Model of an ion on its first red and second blue sidebands: which of two sectors lies lower

A doublet (σz = ±1, σ₊ = σ₋† = |↑⟩⟨↓|) couples to an untruncated oscillator a. In units of a's quantum,
H = a†a + 0.1σz + (aσ₊ + a†σ₋) + 0.4(a†²σ₊ + a²σ₋).
E₁ is the lowest energy among the states that H connects to |0,↓⟩ (no quanta), and E₂ the same for |0,↑⟩. Enclose E₂ − E₁.

Bounds are rounded outwards (lower ones down, upper ones up), and pivots are rounded down. Gaps come from the printed numbers.

First sector. aσ₊ annihilates |0,↓⟩, and a†²σ₊ and a†σ₋ alternately generate |0,↓⟩, |2,↑⟩, |3,↓⟩, |5,↑⟩, |6,↓⟩, …. In this chain d(n) = ⟨n|H|n⟩ and β(n) = ⟨n−1|H|n⟩², counting sites from 0.
|3j,↓⟩: d(2j) = 3j − 0.1, β(2j) = 3j.
|3j+2,↑⟩: d(2j+1) = (3j+2) + 0.1 = 3j + 2.1, β(2j+1) = 0.16(3j+2)(3j+1).
Thus d = −0.1, 2.1, 2.9, 5.1, 5.9, 8.1, 8.9, 11.1, … and β = 0, 0.32, 3, 3.2, 6, 8.96, 9, 17.6, ….

Second sector. a²σ₋ annihilates |0,↑⟩, and a†σ₋ and a†²σ₊ alternately generate |0,↑⟩, |1,↓⟩, |3,↑⟩, |4,↓⟩, |6,↑⟩, ….
|3j,↑⟩: d(2j) = 3j + 0.1, β(2j) = 0.16(3j)(3j−1).
|3j+1,↓⟩: d(2j+1) = (3j+1) − 0.1 = 3j + 0.9, β(2j+1) = 3j+1.
Thus d = 0.1, 0.9, 3.1, 3.9, 6.1, 6.9, 9.1, 9.9, … and β = 0, 1, 0.96, 4, 4.8, 7, 11.52, 10, ….

In the second sector, ψ = (20, −16, 6, −3, 1) has Σψ² = 702 and Σdψ² = 40 + 230.4 + 111.6 + 35.1 + 6.1 = 423.2, and the links subtract 2(320√1 + 96√0.96 + 18√4 + 3√4.8) ≥ 913.26, so ⟨H⟩ ≤ (423.2 − 913.26)/702 ≤ −0.698. For any weight q > 0, a link can lower the energy by at most qψ(n)² + (β/q)ψ(n−1)², by a completed square. So H ≥ diag R, with R(n) = d(n) − q(n) − β(n+1)/q(n+1) and q(0) = 0. In the first sector, q(2j) = 0.625(3j) and q(2j+1) = 0.625(3j+2) give
R(2j) = 3j − 0.1 − 0.625(3j) − 0.256(3j+1) = 0.357j − 0.356,
R(2j+1) = 3j + 2.1 − 0.625(3j+2) − 1.6 = 1.125j − 0.75.
Beyond site 4, R(n) ≥ R(6) = 0.715 ≥ x = −0.358, so there the pivots of H − x, eliminated inwards by p(n) = d(n) − x − β(n+1)/p(n+1), are at least q(n). From q(5) = 5, rounding down:
p(4): 6.258 − 8.96/5 → 4.466
p(3): 5.458 − 6/4.466 → 4.114
p(2): 3.258 − 3.2/4.114 → 2.48
p(1): 2.458 − 3/2.48 → 1.248
p(0): 0.258 − 0.32/1.248 → 0.001
All are positive, so E₁ ≥ −0.358 > −0.698 ≥ E₂.

Conversely, for E₁, ψ = (50, −22, 15, −6, 2) has Σψ² = 3249 and Σdψ² = −250 + 1016.4 + 652.5 + 183.6 + 23.6 = 1626.1, and the links subtract 2(1100√0.32 + 330√3 + 90√3.2 + 12√6) ≥ 2768.4, so ⟨H⟩ ≤ (1626.1 − 2768.4)/3249 ≤ −0.351. For E₂, q(2j) = 0.625(3j) and q(2j+1) = 0.625(3j+1) give
R(2j) = 3j + 0.1 − 0.625(3j) − 1.6 = 1.125j − 1.5,
R(2j+1) = 3j + 0.9 − 0.625(3j+1) − 0.256(3j+2) = 0.357j − 0.237.
Beyond site 4, R(n) ≥ R(5) = 0.477 ≥ x = −0.703, and from q(5) = 4.375:
p(4): 6.803 − 7/4.375 → 5.203
p(3): 4.603 − 4.8/5.203 → 3.68
p(2): 3.803 − 4/3.68 → 2.716
p(1): 1.603 − 0.96/2.716 → 1.249
p(0): 0.803 − 1/1.249 → 0.002
Hence 0.34 ≤ E₁ − E₂ ≤ −0.351 + 0.703 = 0.352.

With more digits, and the two gaps' sum relative to the splitting of about 0.346:
last site kept | E₁ | E₂ | both gaps/splitting | decided | time
1 | [−0.45, −0.23] | [−0.77, −0.57] | 1.2 | yes | 7 ms
2 | [−0.379, −0.315] | [−0.733, −0.663] | 0.39 | yes | 7 ms
4 | [−0.3568, −0.3518] | [−0.7015, −0.6986] | 0.023 | yes | 7 ms
5 | [−0.35494, −0.35419] | [−0.70067, −0.70000] | 0.0041 | yes | 9 ms
7 | [−0.354709, −0.354688] | [−0.700382, −0.700363] | 1.2e-4 | yes | 8 ms
So −0.345694 ≤ E₂ − E₁ ≤ −0.345654 from the last row, against 0.2 without the coupling. The last row's upper states have ⟨a†a⟩ ≈ 0.615 and ⟨σz⟩ ≈ −0.666, against ⟨a†a⟩ ≈ 0.575 and ⟨σz⟩ ≈ 0.241 (uncertified).

With the couplings scaled by λ:
λ | E₂ − E₁
0.25 | [0.136, 0.137]
0.5 | [−0.0158, −0.0157]
0.75 | [−0.197, −0.196]
1 | [−0.346, −0.345]
1.25 | [−0.337, −0.336]
1.5 | [−0.125, −0.124]
2 | [0.000000133, 0.000000135]
Both levels are continuous in λ, so they cross between λ = 0.25 and 0.5, and again between 1.5 and 2.